The transverse-field Ising model on a polyhedron of 6 triangles and 4 quadrilaterals, at Γ = 4

With Pauli matrices on 9 sites, H = C − Γ Σ Xᵢ and C = Σ J ZᵢZⱼ over 17 bonds:
J = 1 on the path 1–2–…–9, 1–4, 1–5, 2–8, 2–9, 3–7, 3–8, 4–6, 5–9, 7–9
Bound the lowest energy E₀.

Bounds are rounded outwards (lower ones down, upper ones up), and the values g(b) are rounded down before they are summed. Errors come from the printed bounds.

C is least, −11, in 4 configurations, such as {2,4,5,7} down, which frustrates 3–8, 4–5, 8–9. So −11 − 9×4 = −47 ≤ E₀ ≤ −36, the energy with every X = 1. Give each site half of its bonds' energy, of size at most ½Σ|J|. Xᵢ anticommutes with that, so E₀ ≥ −2×√(4² + 1.5²) − 7×√(4² + 2²) ≥ −39.849.

No off-diagonal element is positive, so E₀ ≥ min Hψ/ψ over configurations, for any ψ > 0 (Barta). Take ψ = r^(C/2) with r = 0.892. If flipping site i raises C by 2bᵢ, then Hψ/ψ = Σ g(bᵢ) with g(b) = −b/2 − 4×0.892ᵇ, which is at least −4.533 at b = 4, −4.339 at 3, −4.183 at 2, −4.068 at 1, −4 at 0, −3.985 at −1, −4.028 at −2, −4.136 at −3, −4.319 at −4. The worst configuration at each value of C:
C | configurations | down spins of the worst | Hψ/ψ
−11 | 4 | {2,4,5,7} | 2g(4) + 2g(3) + 4g(2) + g(0) ≥ −38.476
−7 | 20 | {2,4,7} | 3g(4) + g(2) + 2g(1) + 2g(0) + g(−2) ≥ −37.946
−5 | 52 | {1,2,4,5,7,8} | 2g(4) + g(3) + g(2) + 4g(0) + g(−3) ≥ −37.724
−3 | 96 | {1,3,6} | g(4) + 2g(3) + g(2) + 3g(0) + g(−2) + g(−4) ≥ −37.741
−1 | 112 | {1…5,7} | g(3) + 3g(2) + 2g(0) + 2g(−2) + g(−3) ≥ −37.08
1 | 74 | {2,7} | 2g(4) + 3g(0) + 2g(−1) + 2g(−4) ≥ −37.674
3 | 72 | {1,3} | g(4) + g(3) + 2g(0) + 3g(−2) + g(−3) + g(−4) ≥ −37.411
5 | 44 | {1,6} | 2g(3) + 2g(0) + 2g(−2) + 3g(−4) ≥ −37.691
7 | 16 | {1,4} | g(2) + g(1) + g(0) + g(−1) + 2g(−2) + 3g(−4) ≥ −37.249
9 | 16 | {4} | g(4) + 2g(−1) + 2g(−2) + 4g(−4) ≥ −37.835
11 | 4 | {1} | g(3) + 3g(−2) + g(−3) + 4g(−4) ≥ −37.835
17 | 2 | {} | 2g(−3) + 7g(−4) ≥ −38.505
So Barta's bound is E₀ ≥ −38.505.

The eigenvector certifies −36.97674 ≤ E₀ ≤ −36.97673. It has mean X ≈ 0.97, and weight ≈ 0.032 on the 4 minima of C. Optimized Barta and Rayleigh bounds, with sizes counted after symmetry, and errors from that upper end relative to the 0.97673 that it gains below −36:
  log ψ ∝ C (1 parameter): −38.480 (154%) and −36.962 (1.5%)
  a weight per bond (7 parameters): −38.005 (105%) and −36.965 (1.2%)
  + ZᵢZⱼ at distance 2 (15 parameters): −37.103 (13%) and −36.97644 (0.030%)
  + all ZᵢZⱼ (16 parameters): −37.034 (5.9%) and −36.97669 (<0.01%)
  + any function of each bᵢ (25 parameters): −36.993 (1.7%) and −36.97673 (<0.01%)
Minimizing ⟨H⟩ subject only to ⟨O†O⟩ ≥ 0 needs no enumeration. It gives −36.997 (2.1%; 53 moments) with O spanned by 1 and single Paulis, −36.997 (2.1%; 117 moments) with bond ZZ too and −36.97701 (0.029%; 725 moments, 0.6 s) with all bond strings.

The two simple lower bounds at other fields, each retuned, with wC shared out among the sites and the rest bounded by C's minimum:
Γ | w | anticommutation ≥ | r | Barta ≥ | E₀ ≤
0.25 | 0.1 | −12.73 | 0.52 | −11.63 | −11.34
1 | 0.45 | −17.89 | 0.715 | −15.30 | −13.60
3 | 1 | −31.95 | 0.8633 | −30.14 | −28.29
10 | 1 | −91.62 | 0.9528 | −91.10 | −90.40